Three-index conditions on a few orbitals: NaSH, (6e, 8o)

The model geometry is Cs, with these bond lengths in Å: Na–S 2.47; S–H 1.35. Angle: H–S–Na 93°. H is the Coulomb Hamiltonian of 6 electrons in the 8 natural orbitals of a ¹A′ CASSCF/def2-TZVP solution, with 11 inner orbitals (9 a′, 2 a″) kept full. This finite model is defined by its integrals in double precision, and its lower bounds say nothing about the continuum.

Orbitals (Cs labels; main atomic weights; outer means beyond the valence shells):
1 (a″): S 3pπ
2 (a′): σ(S–H); S 3p 62%, H 1s 36%
3 (a′): on S; S 3p 83%, S 3s 9%
4 (a′): σ*(S–H); H 1s 40%, S 3p 37%, non-valence 14%
5 (a″), 6 (a′), 7 (a′): outer S d
8 (a′): outer

The determinant Φ with occupations |22200000⟩ lies at −560.0113 hartree. E is H's lowest singlet eigenvalue, in millihartree (mEh) from there, and −E will be called the correlation energy. On which orbitals must T1 and T2′ be imposed to mend the DQG lower bound?

Energy bounds are rounded outwards (lower ones down, upper ones up). The gaps and percentages that follow come from the printed numbers.

⟨H⟩ is linear in the one- and two-electron density matrices (the moments), so its minimum under conditions that every state obeys is a lower bound, here certified in interval arithmetic. The minimizing moments are called the optimum. With annihilators a, occupations n = a†a and their total N, ⟨B†B⟩ ≥ 0 for any linear combination B of monomials aa (D), a†a† (Q) or a†a (G). For aaa (T1) or a†aa (T2), the three-electron terms cancel in ⟨B†B + BB†⟩ ≥ 0. T2′ is ⟨B†B + CC†⟩ ≥ 0, where C is of type a†aa and B adds single annihilators to it. The moments are spin-invariant, and obey the sum rules ⟨X(N − 6)⟩ = ⟨XS_z⟩ = 0 for X = 1 or a†a.

Full CI (616 ¹A′ functions) gives a state Ψ with the leading weights |22200000⟩ 0.949, |20220000⟩ 0.0066, |12101100⟩ 0.0056, |21110010⟩ 0.0041, |02202000⟩ 0.0027, |22000200⟩ 0.0026 and occupations 1.971, 1.966, 1.959, 0.035, 0.023, 0.022, 0.017, 0.007. Ψ proves E ≤ −76.341 and is numerically exact, so a lower bound's gap to that is its own slack. DQG gives E ≥ −88.32 in 0.4 s, a gap of 11.979 mEh, or 16% of the correlation energy.

Restricted to k orbitals, T1 and T2′ are matrices with one row for each operator, or k(2k² − k + 1) spin-adapted rows. The DQG optimum, with (uncertified) occupations 1.960, 1.961, 1.953, 0.040, 0.029, 0.026, 0.023, 0.008, violates them by over 10⁻⁵ on 1 of the 28 pairs, 17 of the 56 triples and 61 of the 70 quadruples of orbitals. An eigenvalue is the least value of a condition's mean square over B with coefficients of norm 1. Each line below adds the conditions on one of the most violated sets to DQG, or on all sets of a size at once, as separate matrices.
orbitals | rows | lowest eigenvalue | E ≥ | DQG gap closed
{2,3} | 14 | −0.00027 | −88.32 | 0%
{2,3,7} | 48 | −0.0018 | −88.17 | 1.3%
{2,6,7} | 48 | −0.0017 | −88.28 | 0.3%
{2,3,6} | 48 | −0.0013 | −88.30 | 0.2%
{2,3,6,7} | 116 | −0.0074 | −87.40 | 7.7%
{2,3,4,7} | 116 | −0.0045 | −87.19 | 9.4%
{1,2,4,5} | 116 | −0.0042 | −88.12 | 1.7%
{2,3,4,6} | 116 | −0.0042 | −87.95 | 3.1%
all pairs | 392 | – | −88.32 | 0%
all triples | 2688 | – | −88.06 | 2.2%
all quadruples | 8120 | – | −86.15 | 18%

Now grow the best of those quadruples, 2 [σ(S–H)], 3 [on S], 4 [σ*(S–H)] and 7 [outer S d], by adding each time the orbital that exposes the lowest eigenvalue. The DQG optimum violates T1 on the set. For B = a₇↑a₄↑a₂↑ (braces are anticommutators), {B†, B} = n₂↑n₄↑n₇↑ + (1−n₂↑)(1−n₄↑)(1−n₇↑) = 1 − n₂↑ − n₄↑ − n₇↑ + n₂↑n₄↑ + n₂↑n₇↑ + n₄↑n₇↑ has the mean 0.0027 in Ψ, but −0.0012 in that optimum.
The DQG optimum violates T2′ on the set. Take B₁ = a†₃↓a₄↑a₂↑ and B₂ = a†₄↓a₇↑a₄↑.
rounded mean of | Ψ | DQG
{B₁†, B₁} = n₂↑(1−n₃↓)n₄↑ + (1−n₂↑)n₃↓(1−n₄↑) = n₃↓ − n₂↑n₃↓ + n₂↑n₄↑ − n₃↓n₄↑ | 0.0082 | 0.0047
{B₂†, B₂} = n₄↑(1−n₄↓)n₇↑ + (1−n₄↑)n₄↓(1−n₇↑) | 0.0068 | 0.0042
{B₁†, B₂} = −[n₄↑ + (1−n₄↑)]a†₂↑a†₄↓a₇↑a₃↓ = −a†₂↑a†₄↓a₇↑a₃↓ | 0.0039 | 0.0049
In the last column the cross term's size exceeds the Cauchy–Schwarz limit √(0.0047×0.0042) = 0.0044. For B = B₁ − B₂, ⟨B†B + BB†⟩ = 0.0047 + 0.0042 − 2×0.0049 = −0.0009, against 0.0072 in Ψ. With 116 rows on {2,3,4,7} (0.6 s), E ≥ −87.19: 9.4% of the DQG gap is closed.

Adding orbital 1, 5, 6 or 8 would expose an eigenvalue of −0.0043, −0.0028, −0.0062 or −0.0025, so 6 [outer S d] is next. The previous optimum violates T1 on the enlarged set. Take B₁ = a₇↑a₄↑a₃↑, B₂ = a₆↑a₄↑a₃↑ and B₃ = a₇↑a₄↑a₂↑.
rounded mean of | Ψ | optimum
{B₁†, B₁} = n₃↑n₄↑n₇↑ + (1−n₃↑)(1−n₄↑)(1−n₇↑) = 1 − n₃↑ − n₄↑ − n₇↑ + n₃↑n₄↑ + n₃↑n₇↑ + n₄↑n₇↑ | 0.0111 | 0.0095
{B₂†, B₂} = n₃↑n₄↑n₆↑ + (1−n₃↑)(1−n₄↑)(1−n₆↑) | 0.0072 | 0.0049
{B₃†, B₃} = n₂↑n₄↑n₇↑ + (1−n₂↑)(1−n₄↑)(1−n₇↑) | 0.0027 | 0.0006
{B₁†, B₂} = [n₃↑n₄↑ − (1−n₃↑)(1−n₄↑)]a†₇↑a₆↑ = −(1 − n₃↑ − n₄↑)a†₇↑a₆↑ | 0.0019 | 0.0032
{B₁†, B₃} = [n₄↑n₇↑ − (1−n₄↑)(1−n₇↑)]a†₃↑a₂↑ = −(1 − n₄↑ − n₇↑)a†₃↑a₂↑ | 0.0021 | 0.0022
{B₂†, B₃} = [n₄↑ + (1−n₄↑)]a†₃↑a†₆↑a₇↑a₂↑ = a†₃↑a†₆↑a₇↑a₂↑ | 0.0001 | −0.0011
For B = B₁ − B₂ − 2B₃, the last column gives ⟨B†B + BB†⟩ = 0.0095 + 0.0049 + 4×0.0006 − 2×0.0032 − 4×0.0022 − 4×0.0011 = −0.0028, against 0.0173 in Ψ.
The previous optimum violates T2′ on the enlarged set. Take B₁ = a†₇↓a₆↑a₂↑, B₂ = a†₃↓a₃↑a₂↑ and B₃ = a†₆↓a₇↑a₂↑.
rounded mean of | Ψ | optimum
{B₁†, B₁} = n₂↑n₆↑(1−n₇↓) + (1−n₂↑)(1−n₆↑)n₇↓ = n₇↓ + n₂↑n₆↑ − n₂↑n₇↓ − n₆↑n₇↓ | 0.0111 | 0.0133
{B₂†, B₂} = n₂↑n₃↑(1−n₃↓) + (1−n₂↑)(1−n₃↑)n₃↓ | 0.0085 | 0.0055
{B₃†, B₃} = n₂↑(1−n₆↓)n₇↑ + (1−n₂↑)n₆↓(1−n₇↑) | 0.0036 | 0.0010
{B₁†, B₂} = [n₂↑ + (1−n₂↑)]a†₃↓a†₆↑a₇↓a₃↑ = a†₃↓a†₆↑a₇↓a₃↑ | 0.0017 | 0.0020
{B₁†, B₃} = −[n₂↑ + (1−n₂↑)]a†₆↑a†₆↓a₇↓a₇↑ = −a†₆↑a†₆↓a₇↓a₇↑ | −0.0029 | −0.0039
{B₂†, B₃} = [n₂↑ + (1−n₂↑)]a†₃↑a†₆↓a₇↑a₃↓ = a†₃↑a†₆↓a₇↑a₃↓ | 0.0017 | 0.0020
For B = B₁ − B₂ + 2B₃, the last column gives ⟨B†B + BB†⟩ = 0.0133 + 0.0055 + 4×0.0010 − 2×0.0020 − 4×0.0039 − 4×0.0020 = −0.0048, against 0.0122 in Ψ. With 230 rows on {2,3,4,6,7} (0.8 s), E ≥ −85.68: 22% of the DQG gap is closed.

Adding orbital 1, 5 or 8 would expose an eigenvalue of −0.0043, −0.0053 or −0.0034, so 5 [outer S d] is next. With 402 rows on {2,3,4,5,6,7} (1.2 s), E ≥ −84.58: 31% of the DQG gap is closed.

Adding orbital 1 or 8 would expose an eigenvalue of −0.0080 or −0.0039, so 1 [S 3pπ] is next. The previous optimum violates T1 on the enlarged set. Take B₁ = a₄↑a₃↑a₂↑ and B₂ = a₅↑a₃↑a₁↑.
rounded mean of | Ψ | optimum
{B₁†, B₁} = n₂↑n₃↑n₄↑ + (1−n₂↑)(1−n₃↑)(1−n₄↑) = 1 − n₂↑ − n₃↑ − n₄↑ + n₂↑n₃↑ + n₂↑n₄↑ + n₃↑n₄↑ | 0.0025 | 0.0022
{B₂†, B₂} = n₁↑n₃↑n₅↑ + (1−n₁↑)(1−n₃↑)(1−n₅↑) | 0.0005 | 0.0004
{B₁†, B₂} = [n₃↑ + (1−n₃↑)]a†₂↑a†₄↑a₅↑a₁↑ = a†₂↑a†₄↑a₅↑a₁↑ | −0.0009 | −0.0022
In the last column the cross term's size exceeds the Cauchy–Schwarz limit √(0.0022×0.0004) = 0.0009. For B = B₁ + B₂, ⟨B†B + BB†⟩ = 0.0022 + 0.0004 − 2×0.0022 = −0.0018, against 0.0012 in Ψ.
The previous optimum violates T2′ on the enlarged set. Take B₁ = a†₄↓a₃↑a₁↑, B₂ = a†₁↓a₄↑a₂↑ and B₃ = a†₁↓a₅↑a₁↑, with {B₁†, B₂} = 0.
rounded mean of | Ψ | optimum
{B₁†, B₁} = n₁↑n₃↑(1−n₄↓) + (1−n₁↑)(1−n₃↑)n₄↓ = n₄↓ + n₁↑n₃↑ − n₁↑n₄↓ − n₃↑n₄↓ | 0.95706 | 0.95880
{B₂†, B₂} = (1−n₁↓)n₂↑n₄↑ + n₁↓(1−n₂↑)(1−n₄↑) | 0.00747 | 0.00523
{B₃†, B₃} = n₁↑(1−n₁↓)n₅↑ + (1−n₁↑)n₁↓(1−n₅↑) | 0.00314 | 0.00113
{B₁†, B₃} = −[n₁↑ + (1−n₁↑)]a†₁↓a†₃↑a₅↑a₄↓ = −a†₁↓a†₃↑a₅↑a₄↓ | 0.02368 | 0.02843
{B₂†, B₃} = [(1−n₁↓) + n₁↓]a†₂↑a†₄↑a₅↑a₁↑ = a†₂↑a†₄↑a₅↑a₁↑ | −0.00088 | −0.00217
For B = B₁ − 8B₂ − 22B₃, the last column gives ⟨B†B + BB†⟩ = 0.95880 + 64×0.00523 + 484×0.00113 − 44×0.02843 − 352×0.00217 = −0.17432, against 1.60322 in Ψ. With 644 rows on {1,2,3,4,5,6,7} (2.5 s), E ≥ −80.55: 65% of the DQG gap is closed.

Orbital 8 [outer] comes last. With 968 rows on {1,2,3,4,5,6,7,8} (8.2 s), E ≥ −76.571: 98% of the DQG gap is closed, and 0.230 mEh (0.30% of the correlation energy) is left.

So 7 of the 8 orbitals, with 67% of the rows, bring 66% of what all 8 gain.